Squares of spin sums for a Heisenberg magnet on a graph of six sites and 13 bonds

Site i has spin sᵢ and spin vector Sᵢ (ħ = 1). Enclose the lowest eigenvalue E₀ of
  (a) H = S₁·S₂ + S₁·S₃ + S₁·S₄ + S₁·S₅ + S₂·S₄ + S₂·S₅ + S₂·S₆ + S₃·S₄ + S₃·S₅ + S₃·S₆ + S₄·S₅ + S₄·S₆ + S₅·S₆, with all spins 5/2
  (b) H = −S₁·S₂ + 2S₁·S₃ + 2S₁·S₄ + 2S₁·S₅ − S₂·S₄ − S₂·S₅ + 2S₂·S₆ + S₃·S₄ + S₃·S₅ + 2S₃·S₆ + S₄·S₅ − S₄·S₆ − S₅·S₆, with spin 7/2 on sites 1, 2, 3 and 6; 1 on sites 4 and 5

Bounds are rounded outwards (lower ones down, upper ones up). Percentages come from the rounded numbers as printed, and those for product states are rounded up.

(a) Each Sᵢ² is a number, so any diagonal may be added to the matrix of couplings. The diagonal (2, 2, 2, 1, 1, 2) makes it positive semidefinite:
  2H + 2S₁² + 2S₂² + 2S₃² + S₄² + S₅² + 2S₆² = (1/2)(2S₁ + S₂ + S₃ + S₄ + S₅)² + (1/2)(S₂ + S₃ + S₄ + S₅ + 2S₆)² + (S₂ − S₃)².
So E₀ ≥ −[2·(35/4) + 2·(35/4) + 2·(35/4) + 35/4 + 35/4 + 2·(35/4)]/2 = −175/4 = −43.75. Not every square can vanish:
  (2S₁ + S₂ + S₃ + S₄ + S₅)² ≥ 5. With A = S₁ and B = S₂ + S₃ + S₄ + S₅ it equals 2(A + B)² + 2A² − B², which is least when A + B, A and B have the spins 3/2, 5/2 and 4.
  (S₂ + S₃ + S₄ + S₅ + 2S₆)² ≥ 5. With A = S₂ + S₃ + S₄ + S₅ and B = S₆ it equals 2(A + B)² − A² + 2B², which is least when the spins are 3/2, 4 and 5/2.
  (S₂ − S₃)² ≥ 5. With A = S₂ and B = S₃ it equals −(A + B)² + 2A² + 2B², which is least when the spins are 5, 5/2 and 5/2.
This adds [(1/2)·5 + (1/2)·5 + 5]/2, and E₀ ≥ −155/4 = −38.75.

For an upper bound, take coherent spins in a plane, with sites 1 to 6 at 0°, 120°, 120°, 240°, 240°, 0°. Each bond gives its coupling times sᵢsⱼ times a cosine. Leaving out any zeros, ⟨H⟩ = (25/4)·(−1/2) + (25/4)·(−1/2) + (25/4)·(−1/2) + (25/4)·(−1/2) + (25/4)·(−1/2) + (25/4)·(−1/2) + (25/4)·(−1/2) + (25/4)·(−1/2) + (25/4)·(−1/2) + (25/4)·(−1/2) + 25/4 + (25/4)·(−1/2) + (25/4)·(−1/2) = −125/4 = −31.25. For classical vectors of lengths sᵢ the same identity gives H ≥ −125/4, so this is a classical ground state.

To do better, take the state with
  S₁ + S₆ (spin 5) and S₂ + S₃ (spin 5) coupled to spin 0, with scalar product −30
  the singlet S₄·S₅ = −35/4
In a group of sites at its largest spin p, Sᵢ acts as sᵢ/p times the group's spin, and an inner bond gives sᵢsⱼ. A bond between separate factors of the state gives ⟨Sᵢᶻ⟩⟨Sⱼᶻ⟩. This gives ⟨H⟩ = −15/2 − 15/2 − 15/2 − 15/2 − 35/4 = −155/4 = −38.75. The bounds meet, so E₀ = −155/4 = −38.75.

(b) The diagonal (5/2, 2, 3, 3, 3, 4) makes the couplings positive semidefinite:
  2H + (5/2)S₁² + 2S₂² + 3S₃² + 3S₄² + 3S₅² + 4S₆² = (1/2)(−S₁ + 2S₂ − S₄ − S₅ + 2S₆)² + (1/2)(S₁ + 2S₃ + 2S₆)² + (S₁ + S₃ + S₄ + S₅)² + (1/2)(S₁ + S₄ + S₅)² + (S₄ − S₅)².
So E₀ ≥ −[(5/2)·(63/4) + 2·(63/4) + 3·(63/4) + 3·2 + 3·2 + 4·(63/4)]/2 = −1545/16 = −96.5625. Also
  (−S₁ + 2S₂ − S₄ − S₅ + 2S₆)² ≥ 15/4. With A = S₁ + S₄ + S₅ and B = S₂ + S₆ it equals −2(A + B)² + 3A² + 6B², which is least when the spins are 3/2, 3/2 and 0.
  (S₁ + 2S₃ + 2S₆)² ≥ 15/4. With A = S₁ and B = S₃ + S₆ it equals 2(A + B)² − A² + 2B², which is least when the spins are 3/2, 7/2 and 2.
  (S₁ + S₄ + S₅)² ≥ 15/4, as its spin is at least 3/2.
  (S₄ − S₅)² ≥ 2. With A = S₄ and B = S₅ it equals −(A + B)² + 2A² + 2B², which is least when the spins are 2, 1 and 1.
This adds [(1/2)·(15/4) + (1/2)·(15/4) + (1/2)·(15/4) + 2]/2, and E₀ ≥ −371/4 = −92.75.

For an upper bound, take coherent spins in a plane, with sites 1 to 6 at 0°, 300°, 240°, 150°, 120°, 90°. Then ⟨H⟩ = −(49/4)·(1/2) + (49/2)·(−1/2) + 7·(−√3/2) + 7·(−1/2) − (7/2)·(−√3/2) − (7/2)·(−1) + (49/2)·(−√3/2) + (7/2)·(−1/2) + (49/2)·(−√3/2) + √3/2 − (7/2)·(1/2) − (7/2)·(√3/2) = −175/8 − 55√3/2 ≤ −69.5063. For classical vectors the same identity gives H ≥ −1175/16, so no product state is more than 5.7% deeper.

To do better, take the state with
  S₄ + S₅ (spin 2) and S₁ coupled to spin 3/2 up, with scalar product −9 and ⟨S₁ᶻ⟩ = 27/10, ⟨S₄ᶻ⟩ = ⟨S₅ᶻ⟩ = −3/5
  S₆ and S₂ + S₃ (spin 7) coupled to spin 7/2 down, with scalar product −28 and ⟨S₂ᶻ⟩ = ⟨S₃ᶻ⟩ = −28/9, ⟨S₆ᶻ⟩ = 49/18
The moments follow from a rule: if spins p and q are coupled to total spin S with Sᶻ = S, the first has the mean z component [S(S+1) + p(p+1) − q(q+1)]/(2S + 2). This gives ⟨H⟩ = −(27/10)·(−28/9) + 2·(27/10)·(−28/9) + 2·(−9/2) + 2·(−9/2) − (−28/9)·(−3/5) − (−28/9)·(−3/5) + 2·(−14) + (−28/9)·(−3/5) + (−28/9)·(−3/5) + 2·(−14) + 1 − (−3/5)·(49/18) − (−3/5)·(49/18) = −1172/15 ≤ −78.1333.

Hence −92.75 ≤ E₀ ≤ −78.1333, a gap of 19% of the trial energy's depth below the spectrum's mean (at 0). Numerically (uncertified) E₀ ≈ −83.4881, so the lower bound has 63% of the slack.